Spin-polarized electrons in the n = 0 Landau level at ν = 1/3 with Thomas–Fermi repulsion: bounds in the thermodynamic limit

Spin-polarized electrons are restricted to the n = 0 Landau level of the infinite plane, at filling ν = 1/3. In units of the magnetic length ℓ and e²/ℓ, the potential's Fourier transform is 2πf(q)/q with f = q/(2 + q), the level's form factor is F(q) exp(−q²/4) with F = 1, and a uniform background cancels the q = 0 term. Bound e, the least energy per particle of a translation-invariant state.

Bounds are rounded outwards (lower ones down, upper ones up). Gaps come from the printed numbers.

A full level has the exchange energy −X, with X = ½∫ f F² exp(−q²/2) dq ≈ 0.159793 (rounded up), and uniform Hartree–Fock has e₀ = −νX ≈ −0.05326. Fourier components b_G of the local filling add Σ b_G² U(G)/(2ν), where U is the direct minus the exchange potential. These periodic states (the crystals are triangular), averaged over translations, bound e from above. Each shows its first shells with |b_G| > 0.002, with U at the unrounded G, and r collects the other shells and the rounding.
Stripes of wave number 1.6, G ≈ 1.60, 3.20, 6.40: e₀ + (3/2)·[2·0.276²·(−0.038) + 2·0.138²·(−0.011) + 2·0.069²·(−0.001) + r] ≤ −0.062, with r ≈ 4×10⁻⁵.
Electron crystal, G ≈ 1.56, 2.69, 3.11: e₀ + (3/2)·[6·0.182²·(−0.038) + 6·0.055²·(−0.019) + 6·0.029²·(−0.012) + r] ≤ −0.06505, with r ≈ 9.2×10⁻⁵.
Two-electron bubbles, G ≈ 1.10, 1.90, 2.20: e₀ + (3/2)·[6·0.172²·(−0.019) + 6·0.013²·(−0.036) + 6·0.021²·(−0.030) + r] ≤ −0.059, with r ≈ −0.0004.
Three-electron bubbles, G ≈ 0.90, 1.56, 1.80: e₀ + (3/2)·[6·0.170²·0.001 + 6·0.006²·(−0.038) + 6·0.027²·(−0.037) + r] ≤ −0.054, with r ≈ −0.0006.

The pair projector on relative angular momentum m has the Fourier transform 4π L_m(q²) exp(−q²/2), with Laguerre's L_m. A positive-definite interaction costs at least its Hartree energy less its self-energy, which for that projector is ν − (−1)^m per particle. Pairs with even m don't occur, so their energies can be changed freely, and the others can be lowered. So add any pair energies w_m with w_m ≤ 0 for odd m and P(q) = f F² + 2q Σ w_m L_m(q²) ≥ 0 for q ≥ 0. Then e ≥ −X − (2/3) Σ_even w_m + (4/3) Σ_odd w_m.
With w₀, …, w₂ = −0.1547, −0.0104, 0, Σ w_m L_m(x) = −0.1651 + 0.0104 x, at x = q². An exact root count shows P ≥ 0, with a local minimum of 0.00026 at q ≈ 1.73. So e ≥ −0.159793 + (−2/3)·(−0.1547) + (4/3)·(−0.0104) ≥ −0.07053.
With w₀, …, w₄ = −0.1606, −0.0129, −0.0017, 0, 0.0002, Σ w_m L_m(x) = −0.175 + 0.0155 x − 0.0005 x²/2! − 0.0008 x³/3! + 0.0002 x⁴/4!, at x = q². An exact root count shows P ≥ 0, with local minima of 0.00016 at q ≈ 1.59 and 0.010 at q ≈ 3.06. So e ≥ −0.159793 + (−2/3)·(−0.1621) + (4/3)·(−0.0129) ≥ −0.06893.

The table gives nearly the best such bound, with w_m to six places, as more m are used, so its rows are separate certificates that can beat the more coarsely rounded working above. It also describes the dual optimum (uncertified): the rings where P = 0, which carry all its structure factor, and its pairs per particle in each channel, which would be 2/3 without correlations.
m ≤ | e ≥ | gap | first rings, q | pairs, m = 1, 3, … | time
0 | −0.15980 | 804% | – | – | 90 ms
2 | −0.07048 | 46% | 1.73 | 0 | 0.4 s
4 | −0.06883 | 32% | 1.59, 3.08 | 0, 6×10⁻⁶ | 0.2 s
6 | −0.06883 | 32% | 1.59, 3.08 | 0, 6×10⁻⁶, 3.20 | 0.3 s
8 | −0.06883 | 32% | 1.59, 3.08 | 0, 1×10⁻⁵, 3.20, 0.46 | 0.1 s
12 | −0.06872 | 31% | 1.57, 2.62, 3.21 | 0, 0.14, 2.69, 0.21 | 0.4 s
20 | −0.06867 | 31% | 1.55, 2.22, 2.86 | 0, 0.19, 2.48, 0.44 | 0.6 s
32 | −0.06867 | 31% | 1.55, 2.08, 2.61 | 0, 0.20, 2.44, 0.49 | 1 s
So −0.06867 ≤ e ≤ −0.06505, with the lower bound from the row m ≤ 20, whose own certificate isn't printed. Gaps are shares of e₀ − (−0.06505) = 0.01179, and include the trial state's error.

Other fillings, with m ≤ 20:
ν | e ≥ | e ≤ | best state tried
1/6 | −0.03672 | −0.03624 | electron crystal
1/4 | −0.05322 | −0.05160 | electron crystal
2/5 | −0.08030 | −0.07480 | electron crystal
1/2 | −0.09636 | −0.08854 | electron crystal